Where Temple's bound loses for ¹A₁′, ³E₁′ and ¹E₁′ in two electrons on six charges 1/2 (centred pentagon, R = 3 bohr)

Two electrons move in the continuum around fixed point charges: X(2), X(3), X(4), X(5) and X(6) go round a regular pentagon, at a distance R from X(1) at its centre, where R = 3. In atomic units Ĥ = h₁ + h₂ + 1/r₁₂, with h = −∇²/2 − (1/2)/r_X(1) − (1/2)/r_X(2) − (1/2)/r_X(3) − (1/2)/r_X(4) − (1/2)/r_X(5) − (1/2)/r_X(6). Energies omit the Coulomb energy among the centres, 5·(1/4)/3 + 5·(1/4)/3.527 + 5·(1/4)/5.706 ≈ 0.990. The point group is D5h, with X(1) at (0, 0, 0) and X(2) at (3.00, 0, 0) and the others placed by symmetry. In each of the sectors ¹A₁′ (totally symmetric), ³E₁′ (transforming like x) and ¹E₁′, the levels are E₀ ≤ E₁ ≤ …, with each multiplet counted once. How is a trial function's residual spread over kinetic energy, and what does weighting it gain?

Bounds are rounded outwards (lower ones and ρ down, upper ones up), and gaps and percentages come from the printed numbers. Gaps, w and w·m are rounded up, and shares of ‖r‖² down.

Certified lower bounds on the levels of h include −0.9322 (1a₁′), −0.7125 (1e₁′), −0.5314 (2a₁′) and −0.3586 (2e₁′). Their sums bound the levels of Ĥ, as the repulsion is positive. Bazley's projection, 1/r₁₂ ≥ (Q r₁₂ Q)⁻¹ with Q spanned by the pairs of 38 orbitals, restores part of it:

sector | some low configurations without repulsion | Bazley's E₀ ≥ | Bazley's E₁ ≥
¹A₁′ | (1a₁′)² −1.8644, 1a₁′ 2a₁′ −1.4636, (1e₁′)² −1.4250 | −1.5242 | −1.1949
³E₁′ | 1a₁′ 1e₁′ −1.6447, 1a₁′ 2e₁′ −1.2908, 1e₁′ 2a₁′ −1.2439 | −1.4053 | −1.1432
¹E₁′ | 1a₁′ 1e₁′ −1.6447, 1a₁′ 2e₁′ −1.2908, 1e₁′ 2a₁′ −1.2439 | −1.3228 | −1.1432

For a normalized ψ of K symmetrized correlated Gaussians, λ = ⟨Ĥ⟩ is an upper bound and r = (Ĥ − λ)ψ is the residual. If λ < ρ ≤ E₁, then (Ĥ − E₀)(Ĥ − ρ) ≥ 0, which gives Temple's E₀ ≥ λ − ‖r‖²/(ρ − λ). Even with half its kinetic energy, h is certified to stay above −1.11. So with T the electrons' kinetic energy and any s > 0, Ĥ + c ≥ (T + s)/2 for c = 2.22 + s/2. Dividing the product by Ĥ + c discounts the residual's short wavelengths, and gives the weighted bound E₀ ≥ λ − μ(ρ + c)/(ρ − λ) for a certified μ ≥ 2⟨r|(T + s)⁻¹|r⟩. Both norms are rounded up far enough to cover the rounding of λ.

Both norms come from m(t) = ⟨r|exp(−tT)|r⟩, in which kinetic energies above about 1/t are damped: ‖r‖² = m(0), and μ must be at least 2∫exp(−st)m(t)dt over t > 0. That integrand is convex, so trapezoids overestimate it, and any μ ≥ Σ w·m will do. The weight w is exp(−st) times the lengths of the intervals beside t, with 2/s for the unbounded one. Each sector's first table has m for several bases, and that sum for the largest, all rounded up. Its second compares some smaller bases' gaps with their error, estimated by the height δ of their λ above the best one.

¹A₁′ has ρ = −1.195, s = 0.5 and c = 2.47:

t | m, K = 8 | m, K = 32 | m, K = 128 | w | w·m
0 | 0.0403 | 0.00739 | 0.00143 | 0.000100 | 1.43×10⁻⁷
0.0001 | not computed | not computed | 0.000105 | 0.000500 | 5.25×10⁻⁸
0.0005 | not computed | 0.00190 | 3.39×10⁻⁵ | 0.00190 | 6.45×10⁻⁸
0.002 | not computed | 0.000819 | 1.22×10⁻⁵ | 0.00950 | 1.16×10⁻⁷
0.01 | 0.0141 | 0.000348 | 3.89×10⁻⁶ | 0.0478 | 1.86×10⁻⁷
0.05 | 0.00377 | 0.000102 | 1.28×10⁻⁶ | 0.186 | 2.39×10⁻⁷
0.2 | 0.00104 | 2.59×10⁻⁵ | 3.70×10⁻⁷ | 0.860 | 3.19×10⁻⁷
1 | 0.000136 | 2.89×10⁻⁶ | 3.53×10⁻⁸ | 2.92 | 1.04×10⁻⁷

The sum is at most 1.23×10⁻⁶. With μ = 1.23×10⁻⁶ and λ = −1.51873764 the gap is 1.23×10⁻⁶·1.275/0.32373764 ≤ 0.00000485, against Temple's 0.00143/0.32373764 ≤ 0.00442. So E₀ ∈ [−1.51874249, −1.51873764].

K | λ | δ | ‖r‖² | μ | Temple gap/δ | weighted gap/δ
2 | −1.500 | 0.0187 | 0.0912 | 0.0397 | 16 | 8.9
4 | −1.5129 | 0.00584 | 0.0690 | 0.0131 | 37 | 9.0
8 | −1.5174 | 0.00134 | 0.0403 | 0.00309 | 93 | 9.1
16 | −1.51848 | 0.000258 | 0.0180 | 0.000643 | 216 | 9.8
32 | −1.518707 | 3.06×10⁻⁵ | 0.00739 | 8.15×10⁻⁵ | 746 | 10

³E₁′ has ρ = −1.144, s = 0.5 and c = 2.47:

t | m, K = 8 | m, K = 32 | m, K = 128 | w | w·m
0 | 0.0306 | 0.00780 | 0.00179 | 0.000100 | 1.79×10⁻⁷
0.0001 | not computed | not computed | 0.000204 | 0.000500 | 1.02×10⁻⁷
0.0005 | not computed | not computed | 6.15×10⁻⁵ | 0.00190 | 1.17×10⁻⁷
0.002 | not computed | 0.00101 | 2.42×10⁻⁵ | 0.00950 | 2.30×10⁻⁷
0.01 | 0.00895 | 0.000493 | 8.53×10⁻⁶ | 0.0478 | 4.08×10⁻⁷
0.05 | 0.00350 | 0.000190 | 2.88×10⁻⁶ | 0.186 | 5.36×10⁻⁷
0.2 | 0.00148 | 5.52×10⁻⁵ | 8.91×10⁻⁷ | 0.860 | 7.67×10⁻⁷
1 | 0.000231 | 6.32×10⁻⁶ | 8.81×10⁻⁸ | 2.92 | 2.58×10⁻⁷

The sum is at most 2.60×10⁻⁶. With μ = 2.60×10⁻⁶ and λ = −1.4032972 the gap is 2.60×10⁻⁶·1.326/0.2592972 ≤ 0.0000133, against Temple's 0.00179/0.2592972 ≤ 0.00691. So E₀ ∈ [−1.4033105, −1.4032972].

K | λ | δ | ‖r‖² | μ | Temple gap/δ | weighted gap/δ
2 | −1.389 | 0.0143 | 0.0712 | 0.0265 | 20 | 10
4 | −1.3988 | 0.00450 | 0.0495 | 0.00918 | 43 | 11
8 | −1.4017 | 0.00160 | 0.0306 | 0.00334 | 74 | 11
16 | −1.40295 | 0.000347 | 0.0210 | 0.000831 | 234 | 12
32 | −1.403240 | 5.72×10⁻⁵ | 0.00780 | 0.000150 | 526 | 13

¹E₁′ has ρ = −1.144, s = 0.5 and c = 2.47:

t | m, K = 8 | m, K = 32 | m, K = 128 | w | w·m
0 | 0.0447 | 0.0116 | 0.00263 | 0.000100 | 2.63×10⁻⁷
0.0001 | not computed | not computed | 0.000572 | 0.000500 | 2.86×10⁻⁷
0.0005 | not computed | not computed | 0.000200 | 0.00190 | 3.80×10⁻⁷
0.002 | not computed | 0.00253 | 7.39×10⁻⁵ | 0.00950 | 7.03×10⁻⁷
0.01 | 0.0195 | 0.00102 | 2.64×10⁻⁵ | 0.0478 | 1.27×10⁻⁶
0.05 | 0.00778 | 0.000368 | 8.79×10⁻⁶ | 0.186 | 1.64×10⁻⁶
0.2 | 0.00273 | 0.000129 | 2.73×10⁻⁶ | 0.860 | 2.35×10⁻⁶
1 | 0.000387 | 1.81×10⁻⁵ | 2.71×10⁻⁷ | 2.92 | 7.92×10⁻⁷

The sum is at most 7.69×10⁻⁶. With μ = 7.69×10⁻⁶ and λ = −1.3169818 the gap is 7.69×10⁻⁶·1.326/0.1729818 ≤ 0.0000590, against Temple's 0.00263/0.1729818 ≤ 0.0153. So E₀ ∈ [−1.3170408, −1.3169818].

K | λ | δ | ‖r‖² | μ | Temple gap/δ | weighted gap/δ
1 | −1.268 | 0.0490 | 0.112 | 0.0822 | 18 | 18
2 | −1.291 | 0.0260 | 0.0958 | 0.0500 | 25 | 17
4 | −1.305 | 0.0120 | 0.0717 | 0.0209 | 37 | 14
8 | −1.3140 | 0.00298 | 0.0447 | 0.00632 | 88 | 17
32 | −1.31684 | 0.000142 | 0.0116 | 0.000329 | 473 | 18

At most 2.72 m(t) of ‖r‖² can lie at kinetic energies T < 1/t, so the rest lies higher. That share is shown for the largest basis, using a lower bound on its ‖r‖². The table also gives the factors by which the error and the two norms fall as K grows, and the enclosure's width relative to the ionization energy (the ion's ground energy, from a separate trial function, less this level's upper bound: −0.932 + 1.518 = 0.586 for ¹A₁′, −0.932 + 1.403 = 0.471 for ³E₁′, −0.932 + 1.316 = 0.384 for ¹E₁′).

sector | share of ‖r‖² | K | δ falls by | μ by | ‖r‖² by | width | seconds for the largest basis
¹A₁′ | 1 − 2.72·0.000105/0.00142 ≥ 79% at T > 10000 | 8 → 32 | 44 | 38 | 5.5 | 0.00083% | 110
³E₁′ | 1 − 2.72·6.15×10⁻⁵/0.00178 ≥ 90% at T > 2000 | 8 → 32 | 28 | 22 | 3.9 | 0.0028% | 110
¹E₁′ | 1 − 2.72·0.000200/0.00262 ≥ 79% at T > 2000 | 4 → 32 | 85 | 64 | 6.2 | 0.015% | 120